Glauber dynamics of a lattice gas on the rectangular lattice

Every site of the rectangular lattice (each site has 2 horizontal bonds and 2 vertical bonds) has a particle (●) or none (○). A configuration's weight has a factor 1/3 per horizontal bond with both ends occupied, 1/4 per vertical bond with both ends occupied and 1/3 per particle. At rate 1 each site is redrawn given the rest. Bound the generator's least nonzero decay rate Δ, for all large periodic systems whose sides are multiples of 6 cells.

All bounds and ranges are rounded outwards (lower limits down, upper ones up). The percentage width comes from the printed bounds.

Dobrushin's bound. A one-site difference between two coupled copies heals at rate 1. It spreads to a neighbour no faster than its influence, the total variation by which it changes that neighbour's law. So Δ ≥ 1 − Σ influence. Throughout, outside neighbours are treated as independent, even if shared or adjacent, which only adds cases. A site's law, as one neighbour (the partner) changes, with one row for each value of its odds:
other neighbours | odds ●:○ without the partner | P(●) if the partner is ●, ○ | influence
horizontal bond:
horizontal ●, vertical ●● | 1:144 | 1/433, 1/145 | 288/62785
horizontal ●, vertical ●○ | 1:36 | 1/109, 1/37 | 72/4033
horizontal ●, vertical ○○ | 1:9 | 1/28, 1/10 | 9/140
horizontal ○, vertical ●● | 1:48 | 1/145, 1/49 | 96/7105
horizontal ○, vertical ●○ | 1:12 | 1/37, 1/13 | 24/481
horizontal ○, vertical ○○ | 1:3 | 1/10, 1/4 | 3/20
vertical bond:
horizontal ●●, vertical ● | 1:108 | 1/433, 1/109 | 324/47197
horizontal ●●, vertical ○ | 1:27 | 1/109, 1/28 | 81/3052
horizontal ●○, vertical ● | 1:36 | 1/145, 1/37 | 108/5365
horizontal ●○, vertical ○ | 1:9 | 1/37, 1/10 | 27/370
horizontal ○○, vertical ● | 1:12 | 1/49, 1/13 | 36/637
horizontal ○○, vertical ○ | 1:3 | 1/13, 1/4 | 9/52
Here 1 − (2·0.15 + 2·9/52) gives Δ ≥ 23/65.

Pairs. Minus the generator is a sum H of projectors hₓ = 1 − (conditional average over site x), which commute unless adjacent, so H² ≥ H + Σ{h,h′} over bonds. Also {h,h′} ≥ −c(h + h′), with c the two sites' maximal correlation given the rest. The largest distinct values:
bond | their odds without each other | joint weights | c²
horizontal | 1:3, 1:3 | [[1,9], [9,27]] | 54²/(10·36·10·36) = 9/400
vertical | 1:3, 1:3 | [[1,12], [12,36]] | 108²/(13·48·13·48) = 81/2704
So the largest c on each bond equals the largest influence, and this gains nothing on Dobrushin.

The coefficient of h may depend on the other sites, which h leaves alone. An exact check shows {h,h′} + ah + a′h′ ≥ 0 with these a, listed by the site's odds without its partner, for partner ●, ○:
vertical bond: 1:108 → 0.18, 0.01; 1:27 → 0.31, 0.03; 1:36 → 0.25, 0.02; 1:9 → 0.33, 0.07; 1:12 → 0.26, 0.06; 1:3 → 0.41, 0.15
horizontal bond: 1:144 → 0.11, 0.01; 1:36 → 0.12, 0.02; 1:48 → 0.06, 0.02; 1:9 → 0.25, 0.06; 1:12 → 0.19, 0.05; 1:3 → 0.36, 0.13
Over its bonds, a site's a add up, for example, to 2·0.18 + 2·0.11 = 0.58 amid horizontal ●●, vertical ●●; 0.02 + 0.33 + 0.02 + 0.19 = 0.56 amid horizontal ●○, vertical ●○; 2·0.03 + 2·0.25 = 0.56 amid horizontal ●●, vertical ○○; 2·0.07 + 0.06 + 0.36 = 0.56 amid horizontal ●○, vertical ○○; 2·0.26 + 2·0.02 = 0.56 amid horizontal ○○, vertical ●●; 0.06 + 0.41 + 2·0.05 = 0.57 amid horizontal ○○, vertical ●○; 2·0.15 + 2·0.13 = 0.56 amid horizontal ○○, vertical ○○. The largest possible sum is 0.58, so Δ ≥ 0.42.

Clusters. A semidefinite program shares the products in H² among the bonds and the connected sets of k sites, so that each set's Σb{h,h′} + Σah is ≥ 0 for every boundary. Then Δ ≥ 1 − Σa, summed over the sets that contain a site.
k | shapes | boundary cases | Δ ≥ (each a constant) | Δ ≥ (each a depends on the neighbours) | unknowns in the latter | seconds
2 | 2 | 42 | 0.353 | 0.455 | 24 | 0.03
3 | 3 | 312 | 0.404 | 0.479 | 113 | 0.5
4 | 9 | 2428 | 0.447 | 0.497 | 359 | 27
Without the positive products of non-neighbours, k = 4 gives 0.468.

Upper bound. Δ ≤ ⟨H²⟩/⟨H⟩ for any test function. Take Σεₓuₓ, with u = 1, 0 on ●, ○ and ε alternating in sign. With dₓ = hₓuₓ, the ratio is 1 + 2Σ_bonds Re(ε*ε′)⟨dd′⟩/Σ_sites |ε|²⟨d²⟩. Each average lies between its extremes over all boundary conditions of a surrounding patch:
patch | ⟨d²⟩ | ⟨dd′⟩ horizontal | ⟨dd′⟩ vertical | Δ ≤
8 sites (0.02 s) | 0.107 to 0.173 | 0.0108 to 0.0234 | 0.0128 to 0.0266 | 0.728
10 sites (0.02 s) | 0.108 to 0.159 | 0.0109 to 0.0218 | 0.0129 to 0.0245 | 0.701
14 sites (0.04 s) | 0.109 to 0.134 | 0.011 to 0.0177 | 0.013 to 0.0206 | 0.642
20 sites (0.7 s) | 0.119 to 0.133 | 0.0114 to 0.0139 | 0.0135 to 0.0163 | 0.626
Per cell, the last is 1 + (−2·0.0114 − 2·0.0135)/(0.133). So 0.497 ≤ Δ ≤ 0.626, a width of 21% of the upper bound.